Completing the square for a hindered plane rotor

(a) A plane rotor has H = −d²/dθ² + V with V = −(1/4) cos 2θ − cos 4θ, on 2π-periodic functions and in units of its rotational constant. E₀ is its lowest energy among states odd in θ. Bound E₀ from below by factorizing H, and from above by a trial state.
(b) As in (a), with V = −(1/4) cos 2θ − 4 cos 4θ.

Bounds are rounded outwards (lower ones down, upper ones up). Gaps, and the percentages by which bounds miss, come from the rounded numbers as printed.

(a) Writing ψ = f(θ) sin θ turns H into −∇² + V on f, where ∇²f = f″ + 2f′ cot θ, with weight sin²θ, and V gains the constant 1. With c = cos θ ∈ [−1, 1] and the constant 1 included, V = −8c⁴ + 15c²/2 + 1/4.

For real W(θ), integrating ‖f′ + Wf‖² by parts gives H = A†A + U, with A = d/dθ + W and U = V + div W − W², where div W = W′ + 2W cot θ. As A†A ≥ 0, E₀ ≥ inf U, and a number lies under U if the difference can be written with no negative term.

With W = ac³ sin θ, U = a²c⁸ − a²c⁶ + (6a − 8)c⁴ + (15/2 − 3a)c² + 1/4, and inf U is largest near a = 0.167. For W = (c³/2) sin θ,
  div W = 3c⁴ − 3c²/2 and W² = c⁶/4 − c⁸/4
  U = c⁸/4 − c⁶/4 − 5c⁴ + 6c² + 1/4
  U − 1/4 = c⁸/4 − c⁶/4 − 5c⁴ + 6c² = (1/4)c⁴(c² − 1/2)² + c²(6 − 81c²/16) ≥ 0
so E₀ ≥ 1/4 = 0.25.

With W = (bc³ + ac) sin θ, U = b²c⁸ + (2ab − b²)c⁶ + (a² − 2ab + 6b − 8)c⁴ + (−a² + 4a − 3b + 15/2)c² + 1/4 − a, and inf U is largest near a = −0.857 and b = 1.30. For W = (13c³/10 − 17c/20) sin θ,
  div W = 39c⁴/5 − 73c²/10 + 17/20 and W² = −169c⁸/100 + 39c⁶/10 − 1173c⁴/400 + 289c²/400
  U = 169c⁸/100 − 39c⁶/10 + 1093c⁴/400 − 209c²/400 + 11/10
  U − 16/15 = (169/100)(c⁴ − 15c²/13 + 1/8)² + (3/50)(c² − 7/24)² + 7/3840 ≥ 0
so E₀ ≥ 16/15 > 1.06666.

Upper bound. The mean energy of any trial state is at least E₀. Take f = 1 − c²/4, so that f′ = (c/2) sin θ. Averaging over the normalized measure, ⟨cⁿ⁺²⟩/⟨cⁿ⟩ = (n + 1)/(n + 4) and odd moments vanish, so ⟨c²⟩ = 1/4, ⟨c⁴⟩ = 1/8, ⟨c⁶⟩ = 5/64 and ⟨c⁸⟩ = 7/128. Then
  norm = ⟨c⁴/16 − c²/2 + 1⟩ = 1/128 − 1/8 + 1 = 113/128
  kinetic = ⟨−c⁴/4 + c²/4⟩ = −1/32 + 1/16 = 1/32
  potential = ⟨−c⁸/2 + 143c⁶/32 − 751c⁴/64 + 59c²/8 + 1/4⟩ = −7/256 + 715/2048 − 751/512 + 59/32 + 1/4 = 1943/2048
and E₀ ≤ (1/32 + 1943/2048)/(113/128) = 2007/1808 < 1.11007.

A more flexible state does better. Take f = 1 − 2c²/5 + 8c⁴/25, so that f′ = (4c/5 − 32c³/25) sin θ. With ⟨c¹⁰⟩ = 21/512 and ⟨c¹²⟩ = 33/1024 as well,
  norm = ⟨64c⁸/625 − 32c⁶/125 + 4c⁴/5 − 4c²/5 + 1⟩ = 7/1250 − 1/50 + 1/10 − 1/5 + 1 = 1107/1250
  kinetic = ⟨−1024c⁸/625 + 2304c⁶/625 − 336c⁴/125 + 16c²/25⟩ = −56/625 + 36/125 − 42/125 + 4/25 = 14/625
  potential = ⟨−512c¹²/625 + 352c¹⁰/125 − 5184c⁸/625 + 1542c⁶/125 − 69c⁴/5 + 73c²/10 + 1/4⟩ = −33/1250 + 231/2000 − 567/1250 + 771/800 − 69/40 + 73/40 + 1/4 = 3797/4000
and E₀ ≤ (14/625 + 3797/4000)/(1107/1250) = 19433/17712 < 1.09717.

So 1.06666 ≤ E₀ ≤ 1.09717, a gap of 1.3% of the height above the bottom of the well (2.35). Numerically (uncertified) E₀ ≈ 1.096983. On the same scale the lower bounds 0.25000 and 1.06666 miss it by 36% and 1.3%, and the upper bounds 1.11007 and 1.09717 by 0.56% and 0.0080%. In the numerical state, and for the last W, ⟨A†A⟩ makes up under 1% of E₀ − 16/15 and ⟨U − 16/15⟩ the rest.

(b) With c = cos θ ∈ [−1, 1] and the constant 1 included, V = −32c⁴ + 63c²/2 − 11/4.

With W = ac³ sin θ, U = a²c⁸ − a²c⁶ + (6a − 32)c⁴ + (63/2 − 3a)c² − 11/4, and inf U is largest near a = 0.167. For W = (c³/2) sin θ,
  div W = 3c⁴ − 3c²/2 and W² = c⁶/4 − c⁸/4
  U = c⁸/4 − c⁶/4 − 29c⁴ + 30c² − 11/4
  U + 11/4 = c⁸/4 − c⁶/4 − 29c⁴ + 30c² = (1/4)c⁴(c² − 1/2)² + c²(30 − 465c²/16) ≥ 0
so E₀ ≥ −11/4 = −2.75.

With W = (bc³ + ac) sin θ, U = b²c⁸ + (2ab − b²)c⁶ + (a² − 2ab + 6b − 32)c⁴ + (−a² + 4a − 3b + 63/2)c² − a − 11/4, and inf U is largest near a = −3.21 and b = 4.38. For W = (9c³/2 − 13c/4) sin θ,
  div W = 27c⁴ − 53c²/2 + 13/4 and W² = −81c⁸/4 + 99c⁶/2 − 637c⁴/16 + 169c²/16
  U = 81c⁸/4 − 99c⁶/2 + 557c⁴/16 − 89c²/16 + 1/2
  U − 6/25 = (c² − 1/10)²[(81/4)(c² − 101/90)² + 7/400] + (3/625 − c²/250) ≥ 0
so E₀ ≥ 6/25 = 0.24.

Upper bound. Take f = 1 − c²/2, so that f′ = c sin θ. Averaging over the normalized measure, ⟨cⁿ⁺²⟩/⟨cⁿ⟩ = (n + 1)/(n + 4) and odd moments vanish, so ⟨c²⟩ = 1/4, ⟨c⁴⟩ = 1/8, ⟨c⁶⟩ = 5/64 and ⟨c⁸⟩ = 7/128. Then
  norm = ⟨c⁴/4 − c² + 1⟩ = 1/32 − 1/4 + 1 = 25/32
  kinetic = ⟨−c⁴ + c²⟩ = −1/8 + 1/4 = 1/8
  potential = ⟨−8c⁸ + 319c⁶/8 − 1027c⁴/16 + 137c²/4 − 11/4⟩ = −7/16 + 1595/512 − 1027/128 + 137/16 − 11/4 = 239/512
and E₀ ≤ (1/8 + 239/512)/(25/32) = 303/400 = 0.7575.

A more flexible state does better. Take f = 1 − 17c²/12 + c⁴, so that f′ = (17c/6 − 4c³) sin θ. With ⟨c¹⁰⟩ = 21/512 and ⟨c¹²⟩ = 33/1024 as well,
  norm = ⟨c⁸ − 17c⁶/6 + 577c⁴/144 − 17c²/6 + 1⟩ = 7/128 − 85/384 + 577/1152 − 17/24 + 1 = 721/1152
  kinetic = ⟨−16c⁸ + 116c⁶/3 − 1105c⁴/36 + 289c²/36⟩ = −7/8 + 145/48 − 1105/288 + 289/144 = 91/288
  potential = ⟨−32c¹² + 733c¹⁰/6 − 1982c⁸/9 + 21569c⁶/96 − 76187c⁴/576 + 943c²/24 − 11/4⟩ = −33/32 + 5131/1024 − 6937/576 + 107845/6144 − 76187/4608 + 943/96 − 11/4 = 521/18432
and E₀ ≤ (91/288 + 521/18432)/(721/1152) = 6345/11536 < 0.5501.

So 0.2400 ≤ E₀ ≤ 0.5501, a gap of 6.5% of the height above the bottom of the well (4.80). Numerically (uncertified) E₀ ≈ 0.54588. On the same scale the lower bounds −2.7500 and 0.2400 miss it by 69% and 6.4%, and the upper bounds 0.7575 and 0.5501 by 4.4% and 0.088%. In the numerical state, and for the last W, ⟨A†A⟩ makes up 4% of E₀ − 6/25 and ⟨U − 6/25⟩ the other 96%.